Ground-state phase diagram of the hard-core lattice gas on the ABC-stacked triangular lattice

The infinite ABC-stacked triangular lattice consists of the integer points (x, y, z) with x − y ≡ z mod 3, with metric R² = x² + xy + y² + 4z². Each site has an occupation n = 0 or 1, and H = Σ V nᵢnⱼ − Σ μ nᵢ, counting each pair once, with couplings labelled by symmetry class. No two particles may form a pair of class 1, 2, 3 or 4.

class | R² | example | pairs per site
1 | 3 | (0,0,0) to (1,1,0) | 3
2 | 5 | (0,0,0) to (1,0,1) | 3
3 | 8 | (0,0,0) to (0,2,1) | 3
4 | 9 | (0,0,0) to (3,0,0) | 3
5 | 11 | (0,0,0) to (2,1,1) | 6
7 | 17 | (0,0,0) to (1,3,1), Δz = ±1 | 6

Bound the ground-state energy per site, E₀, for all real V₅, V₇ and μ.

With spatial averages θ = ⟨n⟩ and P = ⟨nᵢnⱼ⟩, the energy per site is E = −μθ + 6V₅P₅ + 6V₇P₇. An inequality that holds in every state of a small cluster can be averaged over all the cluster's symmetry images. That makes it a linear constraint on these moments in any configuration, periodic or not. Below, a, b, c, … are the values on a cluster's sites, in order, and brackets give the classes of their pairs.

On the triangle a (0,0,0), b (−1,2,0), c (2,1,1) [ab excluded; ac, bc in class 5], the integer N = a+b−c has ⟨N⟩ = θ and ⟨N²⟩ = 3θ − 4P₅, so N(N−1) ≥ 0 gives L₁ = θ − 2P₅ ≥ 0.
On the 9-site cluster a (2,−1,0), b (0,0,0), c (3,0,0), d (−1,2,0), e (2,2,0), f (0,3,0), g (3,−1,1), k (−1,1,1), l (1,3,1), add these lines, whose means follow the arrows:
  3(g + k + l) → 9θ
  −2(ak + bg + cl + dl + eg + fk) → −12P₅
  −3(al + bl + ck + dg + ek + fg) → −18P₇
  af + be + cd − (gk + gl + kl) → 0, in a further class 6, with R² = 12
Over 38 allowed states the least sum is 0, so L₂ = 3θ − 4P₅ − 6P₇ ≥ 0.
On a (2,−1,0), b (0,0,0), c (3,0,0), d (1,1,0), e (−1,2,0), f (2,2,0), g (0,3,0), k (3,−1,1), l (1,0,1), m (−1,1,1), o (2,1,1), p (0,2,1), r (1,3,1), s (2,0,2), t (0,1,2), u (1,2,2), add:
  2(k + m + r) − 3(a + b + c + d + e + f + g + l + o + p) → −24θ
  3(ap + bo + cp + eo + fl + gl) − 2(kt + ku + ms + mu + rs + rt) → 6P₅
  3(ar + br + cm + ek + fm + gk) → 18P₇
  3(ag + bf + ce) − 3(km + kr + mr) → 0, in class 6
Over 126 allowed states the least sum is −3, so L₃ = 1 − 8θ + 2P₅ + 6P₇ ≥ 0.
On a (2,−1,0), b (0,0,0), c (3,0,0), d (1,1,0), e (−1,2,0), f (2,2,0), g (0,3,0), k (2,−2,1), l (0,−1,1), m (3,−1,1), o (1,0,1), p (4,0,1), r (−1,1,1), s (2,1,1), t (0,2,1), u (3,2,1), v (−2,3,1), w (1,3,1), β (−1,4,1), γ (1,−1,2), ζ (2,0,2), η (0,1,2), κ (3,1,2), ξ (1,2,2), add:
  −(a + b + c + e + f + g + l + u) − 2(d + o + s + t) → −16θ
  2(ar + cw) + ap + at + bs + bv + ck + ct + dk + dl + dp + du + dv + dβ + el + es + fo + fβ + go + gu + lζ + oκ + sγ + tγ + tκ + uζ → 28P₅
  −(aw + bw + cr + em + fr + gm + kκ + kξ + pγ + pη + vγ + vζ + βζ + βκ) → −14P₇
  ls + ou − 2rw → 0, in class 6
  lβ + uv − (lw + ru) → 0, in a further class 9, with R² = 21
Over 621 allowed states the least sum is −2, so L₄ = 1 − 8θ + 14P₅ − 7P₇ ≥ 0.
On a (2,−1,0), b (0,0,0), c (3,0,0), d (−1,2,0), e (2,2,0), f (0,3,0), g (2,−2,1), k (0,−1,1), l (3,−1,1), m (1,0,1), o (4,0,1), p (−1,1,1), r (2,1,1), s (0,2,1), t (3,2,1), u (−2,3,1), v (1,3,1), w (−1,4,1), β (1,−1,2), γ (2,0,2), ζ (0,1,2), η (3,1,2), κ (1,2,2), ξ (−1,3,2), add:
  3(a + b + c + d + e + f) − 2(l + p + v) − 6(m + r + s + β + γ + ζ + η + κ + ξ) → −42θ
  6(lζ + lκ + mη + mξ + pγ + pκ + rβ + rξ + sβ + sη + vγ + vζ) + 3(ao + bu + cg + dk + ew + ft) + 2(ap + bl + cv + dv + el + fp) − 3(as + br + cs + dr + em + fm) → 84P₅
  −3(at + bw + ck + dg + eu + fo) − 7(av + bv + cp + dl + ep + fl) → −60P₇
  6(βη + βξ + ηξ) − 6(af + be + cd) → 0, in class 6
  6(lξ + pη + vβ) − 3(au + bo + cw + dt + eg + fk) → 0, in a further class 8′, with R² = 20
  3(gt + gu + ko + kw + ow + tu) − 3(gv + kv + lu + lw + op + pt) → 0, in class 9
Over 659 allowed states the least sum is −6, so L₅ = 1 − 7θ + 14P₅ − 10P₇ ≥ 0.
On a (1,−2,0), b (−1,−1,0), c (2,−1,0), d (0,0,0), e (3,0,0), f (−2,1,0), g (1,1,0), k (−1,2,0), l (2,2,0), m (−3,3,0), o (0,3,0), p (−2,4,0), r (2,−2,1), s (0,−1,1), t (3,−1,1), u (−2,0,1), v (1,0,1), w (−1,1,1), β (2,1,1), γ (−3,2,1), ζ (0,2,1), η (−2,3,1), κ (1,3,1), ξ (−1,4,1), add:
  2(d + g + k + v + w + ζ) + a + b + e + l + m + p + r + t + u + γ + κ + ξ − 2(c + f + o + s + β + η) → 12θ
  −(aw + bv + cw + cζ + dt + dβ + dγ + dη + eζ + fv + fζ + gr + gs + gη + gξ + ks + ku + kβ + kκ + lv + mζ + ov + ow + pw) → −24P₅
  −(aβ + bη + cu + cκ + es + fr + fξ + lη + ms + ot + oγ + pβ) − 5(aζ + bζ + dκ + dξ + ew + gu + gγ + kr + kt + lw + mv + pv) → −72P₇
  2(cf + co + fo + sβ + sη + βη) − (ak + bg + dl + dp + ek + gm + rζ + tw + uζ + vγ + vξ + wκ) → 0, in class 6
  2(cη + fβ + os) − (aγ + bt + eξ + lr + mκ + pu) → 0, in class 8′
Over 717 allowed states the least sum is −2, so L₆ = 1 + 6θ − 12P₅ − 36P₇ ≥ 0.
On a (2,−1,0), b (0,0,0), c (3,0,0), d (1,1,0), e (−1,2,0), f (2,2,0), g (0,3,0), k (3,−1,1), l (1,0,1), m (−1,1,1), o (2,1,1), p (0,2,1), r (1,3,1), s (1,−1,2), t (2,0,2), u (0,1,2), v (3,1,2), w (1,2,2), β (−1,3,2), γ (2,−1,3), ζ (0,0,3), η (3,0,3), κ (1,1,3), ξ (−1,2,3), π (2,2,3), ρ (0,3,3), add:
  −(a + b + c + d + e + f + g + γ + ζ + η + κ + ξ + π + ρ) − 2(k + m + r + s + v + β) − 9(l + o + p + t + u + w) → −80θ
  4(ku + kw + lv + lβ + mt + mw + os + oβ + ps + pv + rt + ru) + ap + bo + cp + eo + fl + gl + tξ + tρ + uη + uπ + wγ + wζ − (am + bk + cr + er + fk + gm + sη + sξ + vγ + vρ + βζ + βπ) → 48P₅
  −2(ar + br + cm + ek + fm + gk + sπ + sρ + vζ + vξ + βγ + βη) → −24P₇
  ag + bf + ce + γρ + ζπ + ηξ − (km + kr + mr + sv + sβ + vβ) → 0, in class 6
Over 1,313 allowed states the least sum is −10, so L₇ = 5 − 40θ + 24P₅ − 12P₇ ≥ 0.

These, with the obvious P₅ ≥ 0 and P₇ ≥ 0, enclose a polytope with 7 vertices. As E is linear, its least value at a vertex bounds E₀ from below.

vertex | k with Lₖ = 0 | θ | P₅ | P₇ | E
I | 1, 2 | 0 | 0 | 0 | 0
II | 1, 2, 3, 6, 7 | 1/6 | 1/12 | 1/36 | (3V₅ + V₇ − μ)/6
III | 1, 3 | 1/7 | 1/14 | 0 | (3V₅ − μ)/7
IV | 4, 5, 6, 7 | 1/8 | 1/48 | 1/24 | (V₅ + 2V₇ − μ)/8
V | 3, 4, 7 | 1/8 | 0 | 0 | −μ/8
VI | 2, 5, 6 | 1/12 | 0 | 1/24 | (3V₇ − μ)/12
VII | 4, 5 | 3/31 | 0 | 1/31 | (6V₇ − 3μ)/31

Periodic structures realize these:
I: the empty lattice.
II: particles only where 7x + 2y − z ≡ 0 mod 18 (6-site cell, space group P-1).
III: particles only where 2x − y ≡ 0 mod 7 (7-site cell, space group R-3).
IV: particles only where x − 2y + z ≡ 0 mod 8 (8-site cell, space group P-1).
V: particles only at (0,0,0), with periods (4,−2,0), (2,2,0), (2,0,2) (8-site cell, space group R-3m).
VI: particles only at (0,0,0), with periods (4,−1,−1), (3,−4,1), (−1,4,1) (12-site cell, space group P-1).

No structure was found for VII, so the bounds do not meet everywhere. At μ = 90, V₅ = 29, V₇ = −17, for example, VII and IV give −12 ≤ E₀ ≤ −95/8, a gap of 1.1% of the range of the realized vertices' energies, −95/8 to 0. A realized vertex is a ground state wherever no adjacent vertex (in brackets) is lower:
I: 3V₅ + V₇ ≥ μ (II), 3V₅ ≥ μ (III), μ ≤ 0 (V), 3V₇ ≥ μ (VI).
II: μ ≥ 3V₅ + V₇ (I), μ ≥ 3V₅ + 7V₇ (III), 2V₇ + μ ≥ 9V₅ (IV), μ ≥ 12V₅ + 4V₇ (V), V₇ + μ ≥ 6V₅ (VI).
III: μ ≥ 3V₅ (I), 3V₅ + 7V₇ ≥ μ (II), μ ≥ 24V₅ (V).
IV: 9V₅ ≥ 2V₇ + μ (II), V₅ + 2V₇ ≤ 0 (V), μ ≥ 3V₅ (VI), 7μ ≥ 31V₅ + 14V₇ (VII).
V: μ ≥ 0 (I), 12V₅ + 4V₇ ≥ μ (II), 24V₅ ≥ μ (III), V₅ + 2V₇ ≥ 0 (IV), 48V₇ + 7μ ≥ 0 (VII).
VI: μ ≥ 3V₇ (I), 6V₅ ≥ V₇ + μ (II), 3V₅ ≥ μ (IV), 21V₇ + 5μ ≤ 0 (VII).

The last table starts from the box in which each moment has its own range, and admits the Lₖ by cluster size. It counts the region's vertices and those that a structure realizes. The searches whose results were kept took 1 s, with candidate clusters and inequalities already listed.

inequalities | vertices | realized | relative volume
none | 8 | 1 | 7790
up to 3 sites | 6 | 1 | 1950
up to 9 sites | 5 | 1 | 433
up to 16 sites | 5 | 4 | 1.68
up to 24 sites | 8 | 6 | 1.10
up to 26 sites | 7 | 6 | 1.00